Temple and Schur bounds for V₅ as a 5-site fragment of the triangular lattice

Sites 1, 3, 5 are V⁴⁺ (s = 1/2); sites 2, 4 are V³⁺ (s = 1). H = Σ J Sᵢ·Sⱼ over 5 bonds (model values, cm⁻¹):
J = 120 on 1–3
J = 22 on 4–5
J = 20 on 1–4, 2–3
J = 18 on 3–4
Bound E(S), the lowest energy of total spin S, and find the ground state's spin.

Bounds are rounded outwards (lower ones down, upper ones up), and the squared elements w and the terms of Schur's sum are rounded up. Errors and differences come from the printed numbers.

With S(…) summing spins, H is H₀ = 120 S₁·S₃ + 20 S(1,3,5)·S₄ plus V = 20 S₂·S₃ − 2 S₃·S₄ + 2 S₄·S₅. If S(1,3), S(1,3,5) and S(1,3,4,5) have spins a, b and c, H₀ has Kambe's levels ε = 60 a(a+1) − 10 b(b+1) + 10 c(c+1) − 110. Piece by piece,
  20 S₂·S₃ ≥ −20×(1/2)×(1 + 1) = −20
  −2 S₃·S₄ ≥ −2×(1/2)×1 = −1
  2 S₄·S₅ ≥ −2×(1/2)×(1 + 1) = −2
So V ≥ −20 − 1 − 2 = −23.

By Weyl, a sector's nth level is at least its nth ε − 23; ρ is this bound for n = 2. Its first Kambe state has ⟨H⟩ = η ≥ E, where each bond of V adds J × projection factors × the dot product of the groups it joins. V's squared elements w to other states follow from 6j symbols, and only nonzero ones are listed. Temple gives E ≥ η − Σw/(ρ − η) if η < ρ. The Schur complement gives E ≥ L if L < ρ and Σ w/(ε − 23 − L) ≤ η − L.

S = 1/2, 6 multiplets: (a, b, c) = (0, 1/2, 1/2) at ε = −110, (0, 1/2, 3/2) at −80, (1, 3/2, 1/2) at −20, (1, 1/2, 1/2) at 10, …
  η = −110 + 0 + 0 + 2×(−1) = −112, and ρ = −103.
  To (1, 3/2, 1/2) at −20: w = (4×20 + 3×2)²×1/54 < 137
  To (1, 1/2, 1/2) at 10: w = (20 + 3×2)²×1/27 < 25.04
  To (1, 3/2, 3/2) at 10: w = 20²×5/54 < 37.04
  To (1, 1/2, 3/2) at 40: w = 20²×2/27 < 29.63
  Temple: E ≥ −112 − 228.71/9 ≥ −137.42, worse than Weyl's −133.
  Schur: L = −114.75 works, as 137/71.75 + 25.04/101.75 + 37.04/101.75 + 29.63/131.75 ≤ 1.91 + 0.247 + 0.365 + 0.225 = 2.747 ≤ 2.75.

S = 3/2, 7 multiplets: (a, b, c) = (0, 1/2, 1/2) at ε = −110, (0, 1/2, 3/2) at −80, (1, 3/2, 1/2) at −20, (1, 1/2, 1/2) at 10, …
  η = −110 + 0 + 0 + 2×(−1) = −112, and ρ = −103.
  To (1, 3/2, 1/2) at −20: w = (2×20 − 3×2)²×1/54 < 21.41
  To (1, 1/2, 1/2) at 10: w = (20 − 6×2)²×1/108 < 0.5926
  To (1, 3/2, 3/2) at 10: w = 20²×25/108 < 92.6
  To (1, 1/2, 3/2) at 40: w = 20²×5/27 < 74.08
  Temple: E ≥ −112 − 188.6826/9 ≥ −132.97.
  Schur: L = −113.8 works, as 21.41/70.8 + 0.5926/100.8 + 92.6/100.8 + 74.08/130.8 ≤ 0.303 + 0.006 + 0.919 + 0.567 = 1.795 ≤ 1.8.

Diagonalization certifies −114.405 ≤ E(1/2) ≤ −114.404. Errors from that upper end, relative to η − E ≈ −112 + 114.404 = 2.404, with Schur and Ritz keeping the lowest Kambe states exactly:
  Weyl: ≥ −133 (774%)
  Temple: ≥ −137.42 (957%)
  1 state: ≥ −114.75 (14%), ≤ −112 (100%)
  2 states: ≥ −114.75 (14%), ≤ −112.00 (100%)
  3 states: ≥ −114.51 (4.4%), ≤ −113.66 (31%)
  5 states: ≥ −114.421 (0.71%), ≤ −114.21 (8.1%)

For other spins Weyl gives E(5/2) ≥ −103 from (0, 1/2, 3/2), E(7/2) ≥ 37 from (1, 3/2, 5/2). So S = 1/2 is lowest, by between −113.8 + 114.404 = 0.604 and −112 + 114.405 = 2.405 cm⁻¹.